A dilute three-dimensional Bose gas with a hard core and four repulsive steps

Spinless bosons fill space, with ħ = mass = 1 and a pair potential v(r) that is infinite for r < 0.2, 16 up to r = 0.3, 9 up to r = 0.6, 4 up to r = 0.9, 2.25 up to r = 1 and 0 beyond. We bound the ground-state energy per particle, e, in the thermodynamic limit, at the densities n = 0.00005, n = 10⁻⁷, n = 5×10⁻¹⁰ and n = 2×10⁻¹⁶.

Bounds on e are rounded outwards (lower ones down, upper ones up), and the gaps between them come from the printed numbers. Each k² is rounded down.

Solve ∇²f = vf outwards, with sinh(κr)/r and cosh(κr)/r, κ = √v: κ = 4 gives f′/f = 7.194 at r = 0.3, κ = 3 gives f′/f = 1.941 at r = 0.6, κ = 2 gives f′/f = 1.267 at r = 0.9 and κ = 1.5 gives f′/f = 1.105 at r = 1. Matching 1 − a/r gives the scattering length a = 1.105/2.105 = 0.5249. Energies marked * are in units of the dilute limit, 2πna.

Dyson's lemma. If −∇²f + vf = k²f has f > 0 and f′ ≥ 0 up to R, then integrating along rays in the other particles' Voronoi cells gives H ≥ k²X/2, where X counts the particles with a neighbour within R. The others form a packing, so their share is at most √2/(nR³) (Hales), and e ≥ k²(1 − share)/2.

From above, take such an f with f′(b) just above 0, scaled to 1 from b on. Its product over pairs has e = (n/2)∫g(v − ½∇²ln f) (Jackson–Feenberg). The bracket is nonnegative, and as f ≤ 1 the pair distribution obeys g ≤ f²/(1 − h)², with h = n∫(1 − f²). So e ≤ e₂/(1 − h)², where e₂ = (n/2)∫(f′² + vf²).

Quantity | n = 0.00005 | n = 10⁻⁷ | n = 5×10⁻¹⁰ | n = 2×10⁻¹⁶
na³ | 7.23×10⁻⁶ | 1.45×10⁻⁸ | 7.23×10⁻¹¹ | 2.89×10⁻¹⁷
R | 38 | 310 | 1900 | 260000
k² | 0.0000294 | 5.3×10⁻⁸ | 2.29×10⁻¹⁰ | 8.95×10⁻¹⁷
packed share | 0.5155 | 0.4747 | 0.412 | 0.402
e* ≥ | 0.0431 | 0.0422 | 0.0408 | 0.0405
b | 15 | 100 | 600 | 80000
h | 0.01511 | 0.00133 | 0.000238 | 1.69×10⁻⁶
e₂* | 1.04354 | 1.0063 | 1.0011 | 1.0000
e* ≤ | 1.0759 | 1.0090 | 1.0016 | 1.0001

Cells (Lieb–Yngvason). In Neumann cells of side ℓ, keep a share η of the kinetic energy, with gap Δ = ηπ²/(2ℓ²), and turn the rest into UX, with U = (1 − η)k²/2. In the constant state |0⟩ of p particles, let q be the chance that a pair is within R, and q₀ ≤ 1 its value without walls. Then ⟨X⟩ ≥ x = p(q/q₀)(1 − (1 − q₀)^(p−1)), and counting pairs gives ⟨X²⟩/⟨X⟩ ≤ w = min(p, p(p − 1)q[2 + (p − 2)(4q₀ + (p − 3)q)]/x). Since X ≥ X|0⟩⟨0|X/⟨X⟩, the cell's energy Eₚ is at least the smaller root of E² − (Δ + Uw)E + ΔUx, and E₁ = 0. If Eₚ ≥ μp − c up to a p at which Eₚ ≥ μp, superadditivity extends that to all p, and e ≥ μ − c/(nℓ³). The tables show a few p, and their x, w and Eₚ* use unrounded inputs.

n = 0.00005: ℓ = 38, R = 14, k² = 0.000614 and η = 0.39 give Δ* = 8.08, U* = 1.14 and q = 0.1331. Take μ* = 0.3226.
p | 2 | 5 | 8
x | 0.2662 | 1.936 | 4.102
w | 2.000 | 5.000 | 8.000
Eₚ* | 0.2416 | 1.443 | 2.582
Eₚ* − μ*p | −0.4036 | −0.17 | 0.0012
The worst of all p ≤ 8 is p = 2, so e* ≥ 0.3226 − 0.4036/2.7436, which certifies 0.175.

n = 10⁻⁷: ℓ = 370, R = 76, k² = 0.00000363 and η = 0.29 give Δ* = 31.7, U* = 3.91 and q = 0.02849. Take μ* = 0.6247.
p | 2 | 5 | 9 | 13
x | 0.05697 | 0.5394 | 1.808 | 3.656
w | 2.000 | 2.753 | 4.778 | 8.182
Eₚ* | 0.1794 | 1.637 | 4.930 | 8.157
Eₚ* − μ*p | −1.07 | −1.4865 | −0.6923 | 0.0359
The worst of all p ≤ 13 is p = 5, so e* ≥ 0.6247 − 1.4865/5.0653, which certifies 0.331.

n = 5×10⁻¹⁰: ℓ = 2600, R = 410, k² = 2.28×10⁻⁸ and η = 0.17 give Δ* = 75.3, U* = 5.74 and q = 0.01367. Take μ* = 0.9522.
p | 2 | 4 | 9 | 17 | 25
x | 0.02733 | 0.1613 | 0.9291 | 3.292 | 6.822
w | 2.000 | 2.195 | 3.213 | 6.610 | 12.53
Eₚ* | 0.1363 | 0.8002 | 4.499 | 14.39 | 23.90
Eₚ* − μ*p | −1.7681 | −3.0086 | −4.0708 | −1.7974 | 0.095
The worst of all p ≤ 25 is p = 9, so e* ≥ 0.9522 − 4.0708/8.788, which certifies 0.488.

n = 2×10⁻¹⁶: ℓ = 650000, R = 38000, k² = 2.86×10⁻¹⁴ and η = 0.052 give Δ* = 921, U* = 20.6 and q = 0.0007830. Take μ* = 1.592.
p | 2 | 27 | 55 | 134 | 212
x | 0.001566 | 0.5439 | 2.275 | 13.21 | 32.12
w | 2.000 | 2.580 | 4.432 | 16.88 | 40.42
Eₚ* | 0.03081 | 10.69 | 44.50 | 244.3 | 476.9
Eₚ* − μ*p | −3.15319 | −32.294 | −43.06 | 30.972 | 139.396
The worst of all p ≤ 212 is p = 55, so e* ≥ 1.592 − 43.06/54.925, which certifies 0.808.

Result | n = 0.00005 | n = 10⁻⁷ | n = 5×10⁻¹⁰ | n = 2×10⁻¹⁶
e* ≥, cells reoptimized for Temple's Ux(Δ − Uw)/(Δ − Ux) | 0.155 | 0.291 | 0.468 | 0.805
best gap/upper bound | 84% | 67% | 51% | 19%